Order of two Bloch levels at k = (1, 0, 0) in a body-centred tetragonal lattice with space group I4₁22

A particle in the infinite continuum has H = −∇² + V, with

V = −0.6 C₁ − 0.4 C₂
C₁ = cos x cos z + cos x sin z + cos y cos z − cos y sin z
C₂ = cos(2x + y) sin z − cos(2x − y) cos z − cos(x + 2y) sin z − cos(x − 2y) cos z

The coordinates are the phases bᵢ·r of the conventional cell's reciprocal basis, so ∇² = ∂x² + ∂y² + 1.5∂z², with energies in units of ħ²b₁²/2m. Reciprocal vectors G = (h, j, l) have integer entries with h + j + l even, and |G|² = h² + j² + 1.5l².

At Bloch vector k = (1, 0, 0), sector A is odd under (x, y, z) → (−x, y + π, −z + π/2) and (−y, −x, −z). Sector B is even under (−y, x + π, z + π/2), and odd under (−x, y + π, −z + π/2). Bound their lowest levels, E_A and E_B, and Δ = E_B − E_A.

Bounds are rounded outwards (lower ones down, upper ones up). Percentages, and bounds on Δ for this V, come from the printed numbers.

Term by term V ≥ −(0.6×4 + 0.4×4) = −4, and subdividing the cell proves V ≥ v = −1.72.

Sector A has symmetrized waves of kinetic energy 1, 3.5, 5, …, of which ten are needed.

function | kinetic energy t | mean square
f₁ = sin x + sin y | 1 | 1
f₂ = sin(x + y) cos z − sin(x − y) sin z | 3.5 | 1/2
f₃ = cos 2x sin y + sin x cos 2y | 5 | 1/2
f₄ = sin 2x cos z + sin 2x sin z + sin 2y cos z − sin 2y sin z | 5.5 | 1
f₅ = sin x sin 2z − sin y sin 2z | 7 | 1/2
f₆ = sin 3x + sin 3y | 9 | 1
f₇ = cos 2x sin y sin 2z − sin x cos 2y sin 2z | 11 | 1/4
f₈ = sin 2x cos y cos 2z + cos x sin 2y cos 2z | 11 | 1/4
f₉ = sin(3x + y) sin z − sin(3x − y) cos z − sin(x + 3y) sin z + sin(x − 3y) cos z | 11.5 | 1
f₁₀ = sin 3x cos 2y sin 2z − cos 2x sin 3y sin 2z | 19 | 1/4

C₁f₁ = f₂ + (1/2) f₄
C₂f₁ = −(1/2) f₄ + (1/2) f₉
Vf₁ = −0.6 f₂ − 0.1 f₄ − 0.2 f₉
C₁f₂ = (1/2) f₁ + (1/2) f₃ − (1/2) f₅ + (1/2) f₇ + (1/2) f₈
C₂f₂ = (1/2) f₃ − (1/2) f₅ − (1/2) f₆ − (1/2) f₈ + (1/2) f₁₀
Vf₂ = −0.3 f₁ − 0.5 f₃ + 0.5 f₅ + 0.2 f₆ − 0.3 f₇ − 0.1 f₈ − 0.2 f₁₀

So f₁ has energy θ = 1, and squared couplings (after normalization) w₂ = 0.6²/2 = 0.18, w₄ = 0.1² = 0.01 and w₉ = 0.2² = 0.04. Orthogonal to f₁ and f₂, H ≥ t + v ≥ 5 − 1.72 = 3.28. So E = 0.916 is a lower bound if the Schur complement of H − E on f₁ and f₂ is nonnegative. Each other function lowers that by at most the product of its couplings over t + v − E, which leaves [[a, b], [b, c]], with
a = 0.084 − 0.01/2.864 − 0.04/8.864 ≥ 0.0759
c = 1.292 − 0.125/2.364 − 0.125/4.364 − 0.04/6.364 − 0.025/8.364 − 0.01/16.364 ≥ 1.2005
b = −0.3
As a > 0 and ac ≥ b², E_A ≥ 0.916. From above, f₁ + u f₂ has energy (1 − 0.6 u + 1.75 u²)/(1 + 0.5 u²), and u = 0.23 gives E_A ≤ 0.930.

Sector B starts at t = 1, 3.5, 5, …, of which twelve are needed.

function | t | mean square
g₁ = sin x − sin y | 1 | 1
g₂ = sin(x + y) sin z − sin(x − y) cos z | 3.5 | 1/2
g₃ = cos 2x sin y − sin x cos 2y | 5 | 1/2
g₄ = sin 2x cos z + sin 2x sin z − sin 2y cos z + sin 2y sin z | 5.5 | 1
g₅ = sin x sin 2z + sin y sin 2z | 7 | 1/2
g₆ = sin(2x + 2y) sin z + sin(2x − 2y) cos z | 9.5 | 1/2
g₇ = cos 2x sin y sin 2z + sin x cos 2y sin 2z | 11 | 1/4
g₈ = sin 2x cos y cos 2z − cos x sin 2y cos 2z | 11 | 1/4
g₉ = sin(3x + y) sin z − sin(3x − y) cos z + sin(x + 3y) sin z − sin(x − 3y) cos z | 11.5 | 1
g₁₀ = sin 3x cos 2y − cos 2x sin 3y | 13 | 1/2
g₁₁ = sin 3x sin 2z + sin 3y sin 2z | 15 | 1/2
g₁₂ = cos 3x sin 2y cos 2z − sin 2x cos 3y cos 2z | 19 | 1/4

C₁g₁ = −g₂ + (1/2) g₄
C₂g₁ = −g₂ + (1/2) g₄ − g₆ + (1/2) g₉
Vg₁ = g₂ − 0.5 g₄ + 0.4 g₆ − 0.2 g₉
C₁g₂ = −(1/2) g₁ + (1/2) g₃ + (1/2) g₅ + (1/2) g₇ − (1/2) g₈
C₂g₂ = −(1/2) g₁ + (1/2) g₇ + (1/2) g₁₀ − (1/2) g₁₁ − (1/2) g₁₂
Vg₂ = 0.5 g₁ − 0.3 g₃ − 0.3 g₅ − 0.5 g₇ + 0.3 g₈ − 0.2 g₁₀ + 0.2 g₁₁ + 0.2 g₁₂

Here θ = 1, and w₂ = 1²/2 = 0.5, w₄ = 0.5² = 0.25, w₆ = 0.4²/2 = 0.08 and w₉ = 0.2² = 0.04. Keeping g₁ and g₂, with E = 0.717 below 5 − 1.72:
a = 0.283 − 0.25/3.063 − 0.08/7.063 − 0.04/9.063 ≥ 0.1856
c = 1.3915 − 0.045/2.563 − 0.045/4.563 − 0.085/8.563 − 0.02/10.563 − 0.02/12.563 − 0.01/16.563 ≥ 1.35
b = 0.5
As a > 0 and ac ≥ b², E_B ≥ 0.717. From above, g₁ + u g₂ has energy (1 + u + 1.75 u²)/(1 + 0.5 u²), and u = −0.37 gives E_B ≤ 0.814.

So far −0.213 ≤ Δ ≤ −0.102, which already puts B lower. Now let P project on a sector's n functions of least kinetic energy, listed above or not. Ritz's upper bound ignores the rest. Schur's lower bound keeps the couplings to them, but lowers V to −1.72 among them. Aronszajn's lowers W = V + 1.72 ≥ 0 to WP(PWP)⁻¹PW, and also bounds the second level, which Temple's inequality needs.

sector | n | Ritz (upper) | Schur | Aronszajn | Temple | (upper − best lower)/splitting | time
A | 1 | 1.00 | 0.80 | 0.82 | 0.78 | 104% | 3 ms
A | 3 | 0.9283 | 0.9181 | 0.9183 | 0.9019 | 5.8% | 3 ms
A | 7 | 0.9251 | 0.9200 | 0.9201 | 0.9064 | 2.9% | 3 ms
A | 17 | 0.920862 | 0.920808 | 0.920809 | 0.920486 | 0.031% | 6 ms
A | 39 | 0.92081304 | 0.92081283 | 0.92081283 | 0.92081042 | 0.00012% | 7 ms
B | 1 | 1.00 | 0.51 | 0.60 | 0.33 | 232% | 3 ms
B | 3 | 0.813 | 0.719 | 0.726 | 0.677 | 50% | 3 ms
B | 7 | 0.7545 | 0.7471 | 0.7474 | 0.7299 | 4.1% | 3 ms
B | 17 | 0.74843 | 0.74818 | 0.74819 | 0.74697 | 0.14% | 5 ms
B | 39 | 0.74821048 | 0.74820964 | 0.74820964 | 0.74820109 | 0.00049% | 8 ms

Hence −0.17260340 ≤ Δ ≤ −0.17260235, and B is lower. Among all the levels at this k (uncertified), E_A is band 4 and E_B is band 3.

First-order perturbation theory gives Δ = 0, missing the splitting. Second order gives 1 − 0.18/2.5 − 0.01/4.5 − 0.04/10.5 ≈ 0.92197 for A, which is provably too high, by about 0.67% of |Δ|. For B it gives 1 − 0.5/2.5 − 0.25/4.5 − 0.08/8.5 − 0.04/10.5 ≈ 0.73122, which is provably too low, by about 9.8% of |Δ|.

With λV in place of V, the two unrounded second-order sums predict Δ ≈ −0.1907 λ².

λ | predicted | certified Δ
−1 | −0.191 | [−0.173, −0.172]
0.25 | −0.0119 | [−0.0119, −0.0118]
0.5 | −0.0477 | [−0.0465, −0.0464]
1 | −0.191 | [−0.173, −0.172]
2 | −0.763 | [−0.547, −0.546]
4 | −3.05 | [−1.20, −1.19]